Replacing the long-range repulsion in a 14-dot piece of the square lattice by a short-range lower bound

The dots, with one orbital each, lie on a square grid:

 1   2   3   4
 5   6   7   8   9  10
        11  12  13  14

The 19 nearest-neighbour bonds are 1–2–3–4, 5–6–7–8–9–10, 11–12–13–14, 1–5, 2–6, 3–7, 4–8, 7–11, 8–12, 9–13 and 10–14. The Hamiltonian is H = −t Σ hᵢⱼ + U Σ nᵢ↑nᵢ↓ + Σ Vᵢⱼnᵢnⱼ, where hᵢⱼ = Σσ (c†ᵢσ cⱼσ + h.c.) hops along a bond. Here t = 1 and U = 6, so energies are in units of t. The last sum has each pair of dots once. At r spacings apart, Vᵢⱼ is 3/r rounded to 0.01.

E₀ is the lowest energy of this finite extended Hubbard model with three electrons. How much of the repulsion can a short-range model keep, while staying below it as an operator?

Bounds are rounded outwards (lower ones down, upper ones up), and the uniform repulsion W is rounded down. Errors come from the printed numbers.

Up to one-body terms the repulsion is ½Σᵢⱼ Vᵢⱼnᵢnⱼ, with Vᵢᵢ = U. Some of its rows are:
dot 1: 6.00, 3.00, 1.50, 1.00, 3.00, 2.12, 1.34, 0.95, 0.73, 0.59, 1.06, 0.83, 0.67, 0.56
dot 2: 3.00, 6.00, 3.00, 1.50, 2.12, 3.00, 2.12, 1.34, 0.95, 0.73, 1.34, 1.06, 0.83, 0.67
dot 3: 1.50, 3.00, 6.00, 3.00, 1.34, 2.12, 3.00, 2.12, 1.34, 0.95, 1.50, 1.34, 1.06, 0.83
dot 4: 1.00, 1.50, 3.00, 6.00, 0.95, 1.34, 2.12, 3.00, 2.12, 1.34, 1.34, 1.50, 1.34, 1.06
dot 5: 3.00, 2.12, 1.34, 0.95, 6.00, 3.00, 1.50, 1.00, 0.75, 0.60, 1.34, 0.95, 0.73, 0.59
dot 6: 2.12, 3.00, 2.12, 1.34, 3.00, 6.00, 3.00, 1.50, 1.00, 0.75, 2.12, 1.34, 0.95, 0.73

Put xᵢ = nᵢ − ρᵢ, with ρ = (0.29, 0.24, 0.17, 0.11, 0.26, 0.2, 0.23, 0.23, 0.2, 0.26, 0.11, 0.17, 0.24, 0.29) rounded from the symmetry-averaged density of H's numerical ground state, so that Σxᵢ = 0; all eigenvalues below are on such neutral vectors. If V − W is positive semidefinite on them, dropping ½x·(V − W)x can only lower the energy. This is Onsager's argument, and it leaves the repulsion W and a one-body potential. The simpler model's ground state, tried in the full H, also gives an upper bound. A uniform on-site W can be as large as V's least eigenvalue, 1.577, whose charge pattern is (0.12, −0.23, 0.30, −0.21, −0.14, 0.26, −0.45, 0.45, −0.26, 0.14, 0.21, −0.30, 0.23, −0.12). With W = 1.57, the dropped term's mean in H's numerical ground state is spread over V's eigenvectors as follows.

eigenvalue v | ⟨x²⟩ along it | ½(v − 1.57)⟨x²⟩
1.577 | 0.2079 | 0.001
1.823 | 0.2246 | 0.028
2.238 | 0.2283 | 0.076
2.588 | 0.1816 | 0.092
2.600 | 0.2144 | 0.110
2.956 | 0.2254 | 0.156
3.585 | 0.1875 | 0.189
3.588 | 0.2311 | 0.233
4.232 | 0.2093 | 0.279
4.752 | 0.1970 | 0.313
6.545 | 0.1282 | 0.319
7.978 | 0.0876 | 0.281
12.031 | 0.0423 | 0.221

A small semidefinite program then chooses, for each of three ranges, a W that is positive semidefinite on neutral vectors and makes that mean nearly least, and V − W ⪰ 0 is checked exactly after rounding. The table has one entry of each symmetry class where some W isn't 0.

dot or pair | V | W on-site | W up to one bond | W up to two bonds
1 | 6.00 | 2.38 | 4.32 | 4.86
2 | 6.00 | 1.38 | 2.75 | 4.56
3 | 6.00 | 1.35 | 3.39 | 4.20
4 | 6.00 | 2.47 | 3.32 | 4.13
5 | 6.00 | 2.02 | 4.37 | 4.53
6 | 6.00 | 1.72 | 2.67 | 4.18
7 | 6.00 | 1.01 | 3.09 | 3.78
1–2 | 3.00 | 0 | 0.84 | 1.82
1–5 | 3.00 | 0 | 1.46 | 1.80
2–3 | 3.00 | 0 | 0.79 | 1.50
2–6 | 3.00 | 0 | 0.09 | 1.49
3–4 | 3.00 | 0 | 0.92 | 1.42
3–7 | 3.00 | 0 | 0.70 | 1.15
4–8 | 3.00 | 0 | 0.75 | 1.11
5–6 | 3.00 | 0 | 0.81 | 1.49
6–7 | 3.00 | 0 | 0.82 | 1.14
7–8 | 3.00 | 0 | 0.49 | 1.14
1–3 | 1.50 | 0 | 0 | 0.29
1–6 | 2.12 | 0 | 0 | 0.82
2–4 | 1.50 | 0 | 0 | 0.22
2–5 | 2.12 | 0 | 0 | 0.82
2–7 | 2.12 | 0 | 0 | 0.50
3–6 | 2.12 | 0 | 0 | 0.51
3–8 | 2.12 | 0 | 0 | 0.46
3–11 | 1.50 | 0 | 0 | −0.07
4–7 | 2.12 | 0 | 0 | 0.41
4–9 | 2.12 | 0 | 0 | 0.49
5–7 | 1.50 | 0 | 0 | 0.01
6–8 | 1.50 | 0 | 0 | 0.07

Each interacting model's energy is certified by Cholesky factorization in every spin sector, in about 0.2 s. The best determinant found gives −3.399, which is 0.176 above the last row's upper bound. Errors are measured from that bound, as shares of this correlation energy.

W | largest eigenvalue of V − W | dropped term's mean in H's state | Σ⟨nᵢ↑nᵢ↓⟩ in the simpler model | E₀ ≥ | E₀ ≤ | lower bound's error
none (Hartree) | 12.03 | 4.156 | 0.14 | −8.150 | −2.821 | 2599%
uniform on-site | 10.46 | 2.298 | 0.08 | −6.114 | −3.194 | 1443%
on-site | 10.25 | 2.098 | 0.09 | −5.959 | −3.136 | 1355%
up to one bond | 6.96 | 0.642 | 0.04 | −4.295 | −3.474 | 409%
up to two bonds | 3.10 | 0.253 | 0.03 | −3.836 | −3.568 | 148%
all of V | 0.00 | 0.000 | 0.03 | −3.576 | −3.575 | –

Cutting V off in the fluctuations x, while keeping the one-body potential, isn't safe. Taking U alone or U and the bonds' Vᵢⱼ as W leaves least eigenvalues of −4.42 and −3.68 in V − W, and gives energies of about −0.751 and −2.746, both above E₀.